A spin-8 Bose gas with collision energies 0, 0, 0, 2, 4, 4, 6, 7, 8: bounds for all particle numbers

N bosons of spin f = 8 share one spatial mode, so each has 17 states. With n_F the number of pairs of total spin F = 0, 2, 4, 6, 8, 10, 12, 14, 16,
H = 2 n₆ + 4 n₈ + 4 n₁₀ + 6 n₁₂ + 7 n₁₄ + 8 n₁₆.
Bound the ground-state energy E_N for every N, and the energy per pair e = lim 2E_N/N².

Bounds are rounded outwards (lower ones down, upper ones up), and the certificate's constant and x_F terms down. Gaps and percentages come from the printed numbers, and pair fractions are rounded to sum to 1.

The energy per pair is linear in the fractions x_F of pairs with each F, and any condensate bounds it from above. In one Zeeman state the x_F are squared Clebsch–Gordan coefficients, and the energies are about 8 for |8⟩, 7.516 for |7⟩, 7.052 for |6⟩, 6.335 for |5⟩, 6.056 for |4⟩, 5.529 for |3⟩, 5.008 for |2⟩, 4.805 for |1⟩ and 4.746 for |0⟩. The lowest has x = (1/17, 24/323, 324/4199, 600/7429, 490/5681, 3528/37145, 23716/215441, 163592/1151495, 1840410/6678671). Among all superpositions of two Zeeman states, the following have the two lowest interior minima. The state √p |8⟩ + √(1 − p) |−8⟩ has at most 8 p² + 8 (1 − p)² + 0.6957152 p(1 − p), which is at most 4.173929 at p = 1/2. The state √p |8⟩ + √(1 − p) |−7⟩ has at most 8 p² + (233/31) (1 − p)² + 2.2720140 p(1 − p), which is at most 4.442618 at p = 0.482. A search over all 17 amplitudes finds nothing below the best of these, so e ≤ 4.173929, with x ≈ (0.0588, 0.2064, 0.1610, 0.0607, 0.0119, 0.0012, <10⁻⁴, <10⁻⁴, 0.5000).

For k = 1, …, 16, the rank-k multipole's square, N + 2 Σ R_k(F) n_F with the 6j symbol R_k(F) = 17{8 8 F; 8 8 k}, isn't negative. So G_k = Σ R_k(F) x_F ≥ −1/(N − 1), which tends to 0. Minimizing over the x_F under such conditions bounds e from below. Start from e ≥ 0 at x₀ = 1, and each time impose the violated one that gains most. Only the closest runners-up are named, and bounds come from the unrounded minima.
1. G₁ = (−72 x₀ − 69 x₂ − 62 x₄ − 51 x₆ − 36 x₈ − 17 x₁₀ + 6 x₁₂ + 33 x₁₄ + 64 x₁₆)/72 is −1 there. Imposing G₁ ≥ 0 gives e ≥ 3.936507, at x₄ = 32/63 and x₁₆ = 31/63. In its place, G₃ (which was −1.0) would give 1.218181, G₅ (which was −1.0) would give no gain and G₇ (which was −1.0) would give no gain.
2. G₁₁ = (−78660 x₀ + 38985 x₂ − 29325 x₄ + 25845 x₆ − 25074 x₈ + 19861 x₁₀ + 17561 x₁₂ + 1721 x₁₄ + 16 x₁₆)/78660 is −0.189 there. Imposing G₁₁ ≥ 0 gives e ≥ 4.031111, at x₂ ≈ 0.213, x₄ ≈ 0.283 and x₁₆ ≈ 0.504. In its place, G₆ (which was −0.18) would give 4.012776, G₁₄ (which was −0.14) would give 4.006814 and G₈ (which was −0.14) would give 4.002432.
3. G₁₀ ≈ x₀ − 0.4232 x₂ + 0.212 x₄ − 0.0932 x₆ + 0.0551 x₈ − 0.1218 x₁₀ + 0.343 x₁₂ + 0.0667 x₁₄ + 0.0009 x₁₆ is −0.030 there. Imposing G₁₀ ≥ 0 gives e ≥ 4.113160, at x₀ ≈ 0.088, x₂ ≈ 0.272, x₄ ≈ 0.126 and x₁₆ ≈ 0.514. In its place, G₁₄ (which was −0.12) would give 4.111511.
4. G₃ = (−1596 x₀ − 1211 x₂ − 469 x₄ + 301 x₆ + 714 x₈ + 505 x₁₀ − 231 x₁₂ − 735 x₁₄ + 784 x₁₆)/1596 is −0.079 there. Imposing G₃ ≥ 0 gives e ≥ 4.114760, at x₂ ≈ 0.187, x₄ ≈ 0.283, x₆ ≈ 0.003, x₁₂ ≈ 0.054 and x₁₆ ≈ 0.473. In its place, G₅ (which was −0.086) would give 4.113397.
5. G₁₄ ≈ x₀ − 0.182 x₂ − 0.2851 x₄ + 0.3483 x₆ + 0.2886 x₈ + 0.0667 x₁₀ + 0.0055 x₁₂ + 0.0001 x₁₄ + 5×10⁻⁷ x₁₆ is −0.113 there. Imposing G₁₄ ≥ 0 gives e ≥ 4.155703, at x₀ ≈ 0.0594, x₂ ≈ 0.1990, x₄ ≈ 0.1685, x₆ ≈ 0.0715 and x₁₆ ≈ 0.5016. In its place, G₈ (which was −0.097) would give 4.138114.
6. G₉ = (−17480 x₀ + 5175 x₂ + 690 x₄ − 3915 x₆ + 5084 x₈ − 5309 x₁₀ + 5110 x₁₂ + 2761 x₁₄ + 64 x₁₆)/17480 is −0.0080 there. Imposing G₉ ≥ 0 gives e ≥ 4.172625, at x₀ ≈ 0.05836, x₂ ≈ 0.20689, x₄ ≈ 0.16051, x₆ ≈ 0.06314, x₈ ≈ 0.01061 and x₁₆ ≈ 0.50049. In its place, G₁₃ (which was −0.011) would give 4.171628.
7. G₁₂ ≈ x₀ − 0.4939 x₂ + 0.3465 x₄ − 0.2138 x₆ − 0.008 x₈ + 0.343 x₁₀ + 0.0961 x₁₂ + 0.0055 x₁₄ + 4×10⁻⁵ x₁₆ is −0.0018 there. Imposing G₁₂ ≥ 0 gives e ≥ 4.173691, at x₀ ≈ 0.058677, x₂ ≈ 0.205484, x₄ ≈ 0.161765, x₆ ≈ 0.062056, x₈ ≈ 0.011168, x₁₂ ≈ 0.000948 and x₁₆ ≈ 0.499902. In its place, G₁₃ (which was −0.00049) would give 4.173473.
8. G₇ = (−511290 x₀ − 27807 x₂ + 214705 x₄ − 106035 x₆ − 79875 x₈ + 162565 x₁₀ − 159159 x₁₂ + 200265 x₁₄ + 16900 x₁₆)/511290 is −0.00031 there. Imposing G₇ ≥ 0 gives e ≥ 4.173842, at x₀ ≈ 0.059, x₂ ≈ 0.206, x₄ ≈ 0.161, x₆ ≈ 0.061, x₈ ≈ 0.012, x₁₀ ≈ 0.001 and x₁₆ ≈ 0.500. In its place, G₁₃ (which was −0.0010) would give 4.173842.
All 16 now hold. As Σ x_F = 1,
2 x₆ + 4 x₈ + 4 x₁₀ + 6 x₁₂ + 7 x₁₄ + 8 x₁₆ ≥ 4.173842 + 3.948625 G₁ + 1.793913 G₁₁ + 0.5824841 G₃ + 3.926063 G₁₄ + 3.694334 G₉ + 2.408328 G₁₂ + 0.4888773 G₇ + 0.4565463 x₁₄,
so for every N, 4.173842 N(N − 1) − 16.8426244 N ≤ 2E_N ≤ 4.173929 N(N − 1). This certificate is rounded.

Unrounded, the best condensate has, for k ≤ 8, G₁ = 0, G₂ ≈ 0.70, G₃ = 0, G₄ ≈ 0.30, G₅ = 0, G₆ ≈ 0.079, G₇ = 0, G₈ ≈ 0.012. With its energy rounded up to 4.173929, the excess of 0.000087 over 4.173842 comes from the certificate's terms (multiplier times value in the unrounded state), led by 2.408328·3.51×10⁻⁵ for G₁₂ (97%) and 3.926063·4.53×10⁻⁷ for G₁₄ (2%). The other 1% is rounding and smaller terms.

Any q of the bosons have at least the q-particle ground energy, so that energy per pair also bounds e. It can be taken for the plain H, or after subtracting the best multiples of the G_k.
q | levels | e ≥, plain | e ≥, with G_k | gap | time
2 | 9 | 0.000000 | 4.173842 | 0.0085% | 5 ms
3 | 41 | 2.637527 | 4.173842 | 0.0085% | 0.4 s
4 | 177 | 2.669258 | 4.173866 | 0.0062% | 2 s
Gaps are shares of 265/51 − 4.173929, the gain over the mean pair energy. So 4.173866 ≤ e ≤ 4.173929, with the lower bound from the row q = 4, whose own certificate isn't printed. With the energy capped at that upper bound, the linear program proves that the optimal condensate has 0.058 ≤ x₀ and a spin per boson, √(72 G₁), of at most 0.04.

At finite N, the bounds on E_N are:
N | ≥ (same certificate) | ≥ (linear program at this N) | ≤ (diagonalization) | ≤ (condensate)
4 | −8.7 | 14.4 | 16.1 | 25.1
5 | −0.4 | 27.9 | 32.6 | 41.8
6 | 12.0 | 45.6 | 48.9 | 62.7
8 | 49.4 | 93.2 | 98.5 | 116.9